Envelope bounds from Coulomb and oscillator tangents

(a) A particle in four dimensions has H = −∇² + V with V = ln(r² + 1)/2 (ħ²/2m = 1). E(n, ℓ) is the level with n radial nodes and angular momentum ℓ. Enclose E(0, 8), E(1, 0) and E(2, 1).
(b) As in (a), with V = 4 ln(r² + 1).
(c) As in (a), with V = 8 ln(r² + 1).

Bounds are rounded outwards (lower ones down, upper ones up). Percentage gaps come from the rounded numbers as printed.

(a) Here V′ = r/(r² + 1), and
  (r²V′)′ = r²(r² + 3)/(r² + 1)² ≥ 0
  (V′/r)′ = −2r/(r² + 1)² ≤ 0
So V is convex in −1/r and concave in r². It lies above each tangent A − Z/r, with levels A − Z²/(2n + 2ℓ + 3)², and below each tangent B + ω²r², with levels B + ω(4n + 2ℓ + 4).

E(0, 8). The best Coulomb contact solves r³V′ = 361/2, near r = 13.5. At r = 13, Z = r²V′ = 2197/170 and A = V + rV′ = 169/170 + (1/2) ln 170, so E ≥ 169/170 + (1/2) ln 170 − (2197/3230)² > 3.099. For the oscillator r³V′ = 200 near 14.2. At r = 14, ω² = V′/(2r) = 1/394 and B = V − rV′/2 = (1/2) ln 197 − 98/197, so E ≤ (1/2) ln 197 − 98/197 + 20√(1/394) < 3.152.

E(1, 0). The best Coulomb contact solves r³V′ = 25/2, near r = 3.66. At r = 4, Z = r²V′ = 64/17 and A = V + rV′ = 16/17 + (1/2) ln 17, so E ≥ 16/17 + (1/2) ln 17 − (64/85)² > 1.790. For the oscillator r³V′ = 32 near 5.74. At r = 6, ω² = V′/(2r) = 1/74 and B = V − rV′/2 = (1/2) ln 37 − 18/37, so E ≤ (1/2) ln 37 − 18/37 + 8√(1/74) < 2.249.

E(2, 1). The best Coulomb contact solves r³V′ = 81/2, near r = 6.44. At r = 6, Z = r²V′ = 216/37 and A = V + rV′ = 36/37 + (1/2) ln 37, so E ≥ 36/37 + (1/2) ln 37 − (24/37)² > 2.357. For the oscillator r³V′ = 98 near 9.95. At r = 10, ω² = V′/(2r) = 1/202 and B = V − rV′/2 = (1/2) ln 101 − 50/101, so E ≤ (1/2) ln 101 − 50/101 + 14√(1/202) < 2.798.

The bounds, and their gap as a share of the state's kinetic energy, are
level | lower | upper | numerical (uncertified) | kinetic energy (uncertified) | gap
E(0, 8) | 3.099 | 3.152 | 3.1224 | 0.497 | 11%
E(1, 0) | 1.790 | 2.249 | 2.0604 | 0.460 | 99.8%
E(2, 1) | 2.357 | 2.798 | 2.5986 | 0.483 | 91%

(b) Here V′ = 8r/(r² + 1), and
  (r²V′)′ = 8r²(r² + 3)/(r² + 1)² ≥ 0
  (V′/r)′ = −16r/(r² + 1)² ≤ 0
So V is convex in −1/r and concave in r².

E(0, 8). The best Coulomb contact solves r³V′ = 361/2, near r = 4.85. At r = 5, Z = r²V′ = 500/13 and A = V + rV′ = 100/13 + 4 ln 26, so E ≥ 100/13 + 4 ln 26 − (500/247)² > 16.62. For the oscillator r³V′ = 200 near 5.10. At r = 5, ω² = V′/(2r) = 2/13 and B = V − rV′/2 = 4 ln 26 − 50/13, so E ≤ 4 ln 26 − 50/13 + 20√(2/13) < 17.04.

E(1, 0). The best Coulomb contact solves r³V′ = 25/2, near r = 1.50. At r = 3/2, Z = r²V′ = 108/13 and A = V + rV′ = 72/13 + 4 ln(13/4), so E ≥ 72/13 + 4 ln(13/4) − (108/65)² > 7.49. For the oscillator r³V′ = 32 near 2.20. At r = 2, ω² = V′/(2r) = 4/5 and B = V − rV′/2 = 4 ln 5 − 16/5, so E ≤ 4 ln 5 − 16/5 + 8√(4/5) < 10.40.

E(2, 1). The best Coulomb contact solves r³V′ = 81/2, near r = 2.43. At r = 5/2, Z = r²V′ = 500/29 and A = V + rV′ = 200/29 + 4 ln(29/4), so E ≥ 200/29 + 4 ln(29/4) − (500/261)² > 11.15. For the oscillator r³V′ = 98 near 3.63. At r = 4, ω² = V′/(2r) = 4/17 and B = V − rV′/2 = 4 ln 17 − 64/17, so E ≤ 4 ln 17 − 64/17 + 14√(4/17) < 14.36.

The bounds, and their gap as a share of the state's kinetic energy, are
level | lower | upper | numerical (uncertified) | kinetic energy (uncertified) | gap
E(0, 8) | 16.62 | 17.04 | 16.813 | 3.83 | 11%
E(1, 0) | 7.49 | 10.40 | 9.485 | 2.96 | 98%
E(2, 1) | 11.15 | 14.36 | 13.118 | 3.43 | 94%

(c) Here V′ = 16r/(r² + 1), and
  (r²V′)′ = 16r²(r² + 3)/(r² + 1)² ≥ 0
  (V′/r)′ = −32r/(r² + 1)² ≤ 0
So V is convex in −1/r and concave in r².

E(0, 8). The best Coulomb contact solves r³V′ = 361/2, near r = 3.49. At r = 7/2, Z = r²V′ = 2744/53 and A = V + rV′ = 784/53 + 8 ln(53/4), so E ≥ 784/53 + 8 ln(53/4) − (2744/1007)² > 28.03. For the oscillator r³V′ = 200 near 3.66. At r = 7/2, ω² = V′/(2r) = 32/53 and B = V − rV′/2 = 8 ln(53/4) − 392/53, so E ≤ 8 ln(53/4) − 392/53 + 20√(32/53) < 28.82.

E(1, 0). The best Coulomb contact solves r³V′ = 25/2, near r = 1.16. At r = 5/4, Z = r²V′ = 500/41 and A = V + rV′ = 400/41 + 8 ln(41/16), so E ≥ 400/41 + 8 ln(41/16) − (100/41)² > 11.33. For the oscillator r³V′ = 32 near 1.65. At r = 3/2, ω² = V′/(2r) = 32/13 and B = V − rV′/2 = 8 ln(13/4) − 72/13, so E ≤ 8 ln(13/4) − 72/13 + 8√(32/13) < 16.45.

E(2, 1). The best Coulomb contact solves r³V′ = 81/2, near r = 1.82. At r = 2, Z = r²V′ = 128/5 and A = V + rV′ = 64/5 + 8 ln 5, so E ≥ 64/5 + 8 ln 5 − (128/45)² > 17.58. For the oscillator r³V′ = 98 near 2.65. At r = 3, ω² = V′/(2r) = 4/5 and B = V − rV′/2 = 8 ln 10 − 36/5, so E ≤ 8 ln 10 − 36/5 + 14√(4/5) < 23.75.

The bounds, and their gap as a share of the state's kinetic energy, are
level | lower | upper | numerical (uncertified) | kinetic energy (uncertified) | gap
E(0, 8) | 28.03 | 28.82 | 28.402 | 7.39 | 11%
E(1, 0) | 11.33 | 16.45 | 15.116 | 5.19 | 99%
E(2, 1) | 17.58 | 23.75 | 21.656 | 6.33 | 97%